Slowest relaxation of a stirred mixture of 3 species

N particles react by
2A ⇌ A + C, k = 2 forward, 2 back
A + B ⇌ 2B, k = 2 forward, 2 back
A + C ⇌ 2B, k = 1 forward, 1 back
2B ⇌ 2C, k = 2 forward, 2 back
B + C ⇌ 2C, k = 2 forward, 2 back
at rates k·nn′/N, or k·n(n − 1)/N for like reactants. Bound the master equation's least nonzero decay rate Δ, over all compositions, as N → ∞.

All bounds are rounded outwards (lower ones down, upper ones up). The percentage width comes from the printed bounds.

Write dp/dt = −Hp/N. Detailed balance holds at A:B:C = 1:1:1, so H is similar to a sum of positive terms hᵢⱼ, one for each pair of particles. Two particles: H = [[4,0,−2,0,0,0], [0,2,0,−4,0,0], [−4,0,3,−2,0,0], [0,−2,−1,10,0,−4], [0,0,0,0,2,−4], [0,0,0,−4,−2,8]] on AA,AB,AC,BB,BC,CC. So a pair term has norm at most 13.919.

Upper bounds. The fractions obey a′ = −2a² − 2ab + ac + 3b², b′ = 2ab + 2ac − 8b² − 2bc + 6c², c′ = 2a² − 3ac + 5b² + 2bc − 6c². Near an equilibrium, linear observables are eigenfunctions up to an error of order 1/√N, so each nonzero eigenvalue x of the linearized dynamics is at least Δ. Its matrix is minus the Jacobian. For example, by composition A:B:C,
1:1:1 has [[5,−4,−1], [−4,16,−12], [−1,−12,13]]/3, x(3x² − 34x + 64) = 0, so Δ ≤ (17 − √97)/3 ≤ 2.3838.

Lower bounds. H² sums products of pair terms that coincide (≥ 0), share one particle (T) or are disjoint (R ≥ 0). If T + tR ≥ κH for n particles and some fixed t, averaging over the n-subsets of N particles gives T + tR(n − 3)/(N − 3) ≥ κH(N − 2)/(n − 2). For large N the left side is at most H², so Δ ≥ κ/(n − 2). For n = 3, κ is the least generalized eigenvalue away from the zero mode. On the class of connected states on which H acts:
AAA,AAB,AAC,ABB,ABC,ACC,BBB,BBC,BCC,CCC: H = [[12,0,−4,0,0,0,0,0,0,0], [0,8,0,−4,−2,0,0,0,0,0], [−12,0,10,−2,0,−4,0,0,0,0], [0,−4,−2,14,0,−4,−12,0,0,0], [0,−4,0,0,7,−4,−6,−4,0,0], [0,0,−4,−4,−2,14,0,−2,0,0], [0,0,0,−4,−1,0,30,0,−4,0], [0,0,0,0,−2,−2,0,14,−4,−12], [0,0,0,0,0,0,−12,−4,12,−12], [0,0,0,0,0,0,0,−4,−4,24]], T = [[120,0,−60,4,0,16,0,0,0,0], [0,40,0,−40,−16,8,48,8,0,0], [−180,0,106,−6,8,−68,24,4,0,0], [12,−40,−6,130,16,−32,−384,8,32,0], [0,−32,16,32,36,−44,−144,−28,32,0], [48,8,−68,−32,−22,114,60,−22,8,0], [0,16,8,−128,−24,20,624,4,−96,48], [0,8,4,8,−14,−22,12,122,−32,−192], [0,0,0,32,16,8,−288,−32,144,−264], [0,0,0,0,0,0,48,−64,−88,408]], κ = −1.382
That proves nothing.

Lower bounds on Δ as n grows. Knabe's version uses only the n-particle gap ε and the pair term's norm, and the other columns are κ/(n − 2):
n | largest matrix | gap ε of H ≥ | Knabe (ε − 13.919)/(n − 2) | t = 0 | t = 1 | t = 100 | seconds
3 | 10 | 3.151 | none | fails (≈ −1.4) | fails (≈ −1.4) | fails (≈ −1.4) | 0.01
4 | 15 | 5.845 | none | fails (≈ −0.20) | 0.366 | 2.26 | 0.02
5 | 21 | 8.403 | none | 0.414 | 1.07 | 2.346 | 0.03
7 | 36 | 13.27 | none | 1.02 | 1.63 | 2.367 | 0.03
10 | 66 | 20.46 | 0.817 | 1.42 | 1.92 | 2.3749 | 0.04
15 | 136 | 32.41 | 1.42 | 1.66 | 2.10 | 2.3787 | 0.09
25 | 351 | 56.26 | 1.84 | 1.82 | 2.22 | 2.3809 | 0.7

So 2.3809 ≤ Δ ≤ 2.3838, a width of 0.12% of the upper bound. A worst state (uncertified) at n = 25, t = 100 has mean composition 35:32:33%, against 33:33:33% (100% in all before rounding) for the best equilibrium above.